Moment hierarchy for the spin-1/2 XXZ model on the pendant-spin kagome lattice, J = (1, 1), Δ = 0.5

Spins 1/2 with Pauli matrices X, Y, Z sit on the infinite kagome lattice with one extra site hanging from every site. Its 2D cell has six sites (A1 to A3, B1 to B3), and A2(0,1) is A2 shifted by (0,1) cells. Each cell's nine bonds form two symmetry classes:
class 1, J₁ = 1: A1–A2, A1–A2(0,1), A1–A3, A1–A3(−1,1), A2–A3, A2–A3(−1,0) (making a connected net)
class 2, J₂ = 1: A1–B1, A2–B3, A3–B2 (to the pendant sites, making dimers)
H = Σ J (XᵢXⱼ + YᵢYⱼ + Δ ZᵢZⱼ) counts each bond once, with Δ = 0.5. Bound the ground-state energy per site, e.

Bounds and proved ranges are rounded outwards (lower ends down, upper ends up). Gaps and percentages come from the printed numbers.

Let t₁, t₂ be the means of ⟨XX + YY⟩ over each class and z₁, z₂ those of ⟨ZZ⟩ over each class. Then e = t₁ + 0.5 t₂ + 0.5 z₁ + 0.25 z₂. Averaged over spin rotations about z, a bond has ⟨XX⟩ = ⟨YY⟩ = t/2. One bond splits into blocks with ZZ = −1 and 1, with levels −2.5, 1.5, 0.5. Term by term, e ≥ −(3/2) × 2.5 = −3.7500.

Any state bounds e from above. These repeat a unit along the given cell vectors, perhaps with commuting or disjoint gates on top, so that interval arithmetic can evaluate them on the infinite lattice.
optimized unit | repeated by | e ≤
six unentangled spins | (1,0) (0,1) | −1 + 10⁻⁶
six spins with 9 commuting gates exp(−iθSᶻSᶻ), one a bond, in local axes | (1,0) (0,1) | −1.3493
two 12-site clusters | (2,0) (0,2) | −1.4290
one 14-site and one 10-site cluster joined by four 4-site gates | (2,−4) (1,0) | −1.4978

The matrix ⟨P†Q⟩ over any list of operators is positive semidefinite in every state. A ground state averaged over symmetries keeps its energy, so entries can be equated under translations and 12 point operations, and many vanish or coincide by spin symmetries and time reversal. Optimizing over the remaining entries, or moments, is a semidefinite program, whose dual certificate is verified in interval arithmetic. Lists are centred on A1 and B1, with 1 included, and reach is the sum of an operator's sites' distances from the centre, in bonds. For example, with A1, A2, B1, A3 as sites 0 to 3, the matrix's real part includes
P \ Q | X₀ | X₁ | X₂ | iZ₀Y₂ | iZ₀Y₃
X₀ | 1 | (1/2)t₁ | (1/2)t₂ | (1/2)t₂ | (1/2)t₁
X₁ | (1/2)t₁ | 1 | ⟨X₁X₂⟩ | 0 | 0
X₂ | (1/2)t₂ | ⟨X₁X₂⟩ | 1 | −z₂ | 0
iZ₀Y₂ | (1/2)t₂ | 0 | −z₂ | 1 | ⟨X₁X₂⟩
iZ₀Y₃ | (1/2)t₁ | 0 | 0 | ⟨X₁X₂⟩ | 1

rung | operators added (how many at each centre) | moments | e ≥ | relative gap to −1.4978 | uncertified t₁, t₂, z₁, z₂ | seconds
1 | X, Y, Z to reach 1 (18+6); H's own bond strings to reach 1 (15+3) | 10 | −1.6791 | 12% | −0.60, −1.65, −0.16, −0.70 | <0.1
2 | X, Y, Z to reach 3 (120+54); H's own bond strings to reach 4 (69+21) | 240 | −1.6787 | 12% | −0.58, −1.66, −0.17, −0.72 | 0.1
3 | other Pauli strings on bonds to reach 4 (138+42) | 408 | −1.5699 | 4.8% | −0.50, −1.63, −0.15, −0.71 | 0.2
4 | products of spins two steps apart to reach 2 (180+36) | 1015 | −1.5661 | 4.6% | −0.49, −1.64, −0.15, −0.71 | 0.8
5 | three-spin products to reach 2 (270+0) | 1361 | −1.5526 | 3.7% | −0.45, −1.68, −0.15, −0.75 | 2
6 | other Pauli strings on bonds to reach 8 (618+342); products of spins two steps apart to reach 3 (288+36); three-spin products to reach 3 (594+108) | 4271 | −1.5402 | 2.8% | −0.43, −1.70, −0.14, −0.77 | 35
Three-spin products live on connected triples.

Starting from rung 5's −1.5526, each group of operators is either dropped or extended by one shell, and the extensions' gains were used to choose rung 6:
operators | e ≥ if dropped | next reach (how many) | moments | e ≥ if extended
X, Y, Z | −1.5655 | 4 (216+120) | 2217 | −1.5522
H's own bond strings | −1.5547 | 5 (141+57) | 1873 | −1.5521
other Pauli strings on bonds | −1.5652 | 5 (282+114) | 1970 | −1.5466
products of spins two steps apart | −1.5578 | 3 (288+36) | 1998 | −1.5503
three-spin products | −1.5661 | 3 (594+108) | 1655 | −1.5497
Dropping three-spin products costs most, 0.0135 or 25% of that rung's gap. Of the extensions that were run, that of other Pauli strings on bonds gains most, 0.006 or 11% of that rung's gap.

Rung 6 raises the −3.7500 found by hand to −1.5402, with a separate certificate that isn't printed. So −1.5402 ≤ e ≤ −1.4978, which is 0.4978 to 0.5402 below the unentangled state's −1. Minimizing and maximizing a mean under rung 5 and e ≤ −1.4978 bounds it too.
symmetry-averaged mean | rung 6, uncertified | best trial state | proved range
t₁ | −0.429 | −0.352 | −0.564 to −0.277
t₂ | −1.700 | −1.763 | −1.890 to −1.364
z₁ | −0.139 | −0.117 | not run
z₂ | −0.767 | −0.822 | −0.920 to −0.517
XX on A1–B2 (2 steps) | 0.184 | not run | 0.109 to 0.250
XX on A1–A2(1,0) (2 steps) | 0.054 | not run | −0.152 to 0.322
XX on A1–A1(1,0) (3 steps) | −0.021 | not run | −0.421 to 0.365
XX on A1–B2(−1,0) (3 steps) | −0.054 | not run | not run
XX on A1–B1(1,0) (4 steps) | 0.017 | not run | not run

At other values of Δ, rung 5 and a state with commuting gates, its repeating unit and angles chosen afresh for each row, give these bounds, beside the rung's uncertified means:
Δ | e ≥ | e ≤ | relative gap | t₁ | t₂ | z₁ | z₂ | XX on A1–B2
−0.1 | −1.2734 | −1.1158 | 14% | −0.49 | −1.65 | −0.08 | −0.66 | 0.23
0.1 | −1.3585 | −1.1793 | 15% | −0.48 | −1.67 | −0.10 | −0.69 | 0.22
0.3 | −1.4517 | −1.2665 | 15% | −0.47 | −1.68 | −0.13 | −0.72 | 0.21
0.7 | −1.6609 | −1.4344 | 16% | −0.43 | −1.67 | −0.17 | −0.78 | 0.18
0.9 | −1.7765 | −1.5217 | 17% | −0.41 | −1.65 | −0.19 | −0.81 | 0.16
1.3 | −2.0275 | −1.7588 | 15% | −0.37 | −1.60 | −0.23 | −0.85 | 0.14